Bounds on the magnetization curve of the mixed-spin (1/2, 1) Heisenberg antiferromagnet on a modulated pyrochlore lattice, J = (2/3, 1)

Spins 1/2 (A sites) and 1 (B sites) sit on an infinite pyrochlore lattice with a periodic pattern of couplings. Its 3D cell has four sites (A1 to A3, B), and B(1,0,0) is B shifted by (1,0,0) cells. Each cell's twelve bonds form two symmetry classes:
class 1, J₁ = 2/3: A1–B, A1–B(1,0,0), A2–B, A2–B(1,0,1), A3–B, A3–B(1,−1,0) (making a connected net)
class 2, J₂ = 1: A1–A2, A1–A2(0,0,−1), A1–A3, A1–A3(0,1,0), A2–A3, A2–A3(0,1,1) (making sheets)
H = Σ J Sᵢ·Sⱼ − h Σ Sᶻᵢ counts each bond once, with ħ = 1. Bound the ground-state energy per site e at every h ≥ 0, and the field h* at which all spins become polarized.

Decimal bounds and ranges are rounded outwards (lower ends down, upper ends up), the cone's coefficient of sin²θ up and its highest h down. Gaps and the trial energy's size come from the rounded bounds.

Let c₁, c₂ be the mean of ⟨S·S⟩ over each class, and m that of ⟨Sᶻ⟩, which by site letter is m = (3/4)m(A) + (1/4)m(B). Then e = c₁ + (3/2)c₂ − hm. A piece with total spin T has Tᶻ ≤ T, so any rising line under its levels, plotted against T, is an operator inequality in Tᶻ. Averaged over the piece's symmetry copies, it holds for these means in any state. S₁, S₂, … are a piece's spins as listed, and a sum of spins shares its letter with its quantum number.

The bond A1–B has levels −1, 1/2 at T = 1/2, 3/2, so c₁ ≥ max[−1, (3/2)m(A) + (3/2)m(B) − 7/4].
The bond A1–A2 has levels −3/4, 1/4 at T = 0, 1, so c₂ ≥ max[−3/4, 2m(A) − 3/4].
(a) On the tetrahedron {A1, A2, A3, B}, T = S₁+S₂+S₃+S₄ gives S₁·S₂ + S₁·S₃ + S₁·S₄ + S₂·S₃ + S₂·S₄ + S₃·S₄ = (1/2)T(T+1) − 17/8. Its lowest level for each T is −7/4, −1/4, 9/4 at T = 1/2, 3/2, 5/2, and Tᶻ averages to 3m(A) + m(B). So
  3c₁ + 3c₂ ≥ max[−7/4, (9/2)m(A) + (3/2)m(B) − 5/2, (15/2)m(A) + (5/2)m(B) − 4].
(b) On the triangle {A1, A2, A3}, T = S₁+S₂+S₃ gives S₁·S₂ + S₁·S₃ + S₂·S₃ = (1/2)T(T+1) − 9/8. Its lowest level for each T is −3/4, 3/4 at T = 1/2, 3/2, and Tᶻ averages to 3m(A). So
  3c₂ ≥ max[−3/4, (9/2)m(A) − 3/2].

Minimizing e under these, with c₁ ≤ 1/2, c₂ ≤ 1/4, |m(A)| ≤ 1/2 and |m(B)| ≤ 1, gives a broken line:
h | optimal c₁, c₂ | optimal m(A), m(B) | e ≥
0 to 2 | −1/3, −1/4 | 1/6, 0 | −17/24 − (1/8)h
2 to 13/3 | 1/6, −1/4 | 1/6, 1 | −5/24 − (3/8)h
above 13/3 | 1/2, 1/4 | 1/2, 1 | 7/8 − (5/8)h
As e is concave in h, and its slope is at least −5/8, only the corners need proof, each by a positive combination of the inequalities:
  h = 0: e = (c₁ + c₂) + (1/2)c₂ ≥ −7/12 − 1/8 = −17/24
  h = 2: e = (1/2)(2c₁ + 2c₂ − 3m(A) − m(B)) + (1/2)c₂ ≥ −5/6 − 1/8 = −23/24
  h = 13/3: e = (1/4)(−m(B)) + (1/6)(6c₁ + 6c₂ − 15m(A) − 5m(B)) + (1/4)(2c₂ − 3m(A)) ≥ −1/4 − 4/3 − 1/4 = −11/6

Trial states give upper bounds. In the cone state the spins have azimuth 0° at A1, 210° at A2, 330° at A3, 135° at B in every cell, and one polar angle θ. So e ≤ −0.2982 sin²θ + (7/8) cos²θ − (5/8)h cos θ, which is least at cos θ ≈ 0.2664 h, up to 1.
State 1 has A1 and A2 down and the rest up: c₁ = −1/6, c₂ = −1/12 and m = 1/8, so e ≤ −7/24 − (1/8)h.
State 2 has A1 down and the rest up: c₁ = 1/6, c₂ = −1/12 and m = 3/8, so e ≤ 1/24 − (3/8)h.
State 3 has all spins up: c₁ = 1/2, c₂ = 1/4 and m = 5/8, so e ≤ 7/8 − (5/8)h.

The pieces are added one at a time below. Gaps are relative to 0.298, the size of the trial energy at h = 0. The last column is what the inequalities allow once e is at most the trial energy, before that is rounded.
h | e ≥ from bonds | with (a) | with (b) | e ≤ | gap | m over its saturated value
0 | −2.125 | −0.959 | −0.709 | −0.298 (cone) | 138% | ≤ 0.53
1 | −2.250 | −1.084 | −0.834 | −0.416 (state 1) | 140% | ≤ 0.68
2 | −2.375 | −1.209 | −0.959 | −0.708 (state 2) | 84% | ≤ 0.78
3 | −2.500 | −1.459 | −1.334 | −1.083 (state 2) | 84% | 0.20 to 0.90
4 | −2.625 | −1.792 | −1.709 | −1.625 (state 3) | 28% | 0.53 to 1.00

Above h = 13/3 the lower bound equals the polarized state's energy, so h* ≤ 13/3 < 4.334. The cone is lower than that state up to h = 3.754. Small tilts εu, with u = 1, 0, −1, 0 on A1, A2, A3, B, do better. As Σ(uᵢ − uⱼ)² is 4 and 12 by class, they change a cell's energy by ε²/2 times hΣSᵢuᵢ² − ΣJSᵢSⱼ(uᵢ − uⱼ)² = h − 13/3, which is negative for h < 13/3. So h* = 13/3 exactly.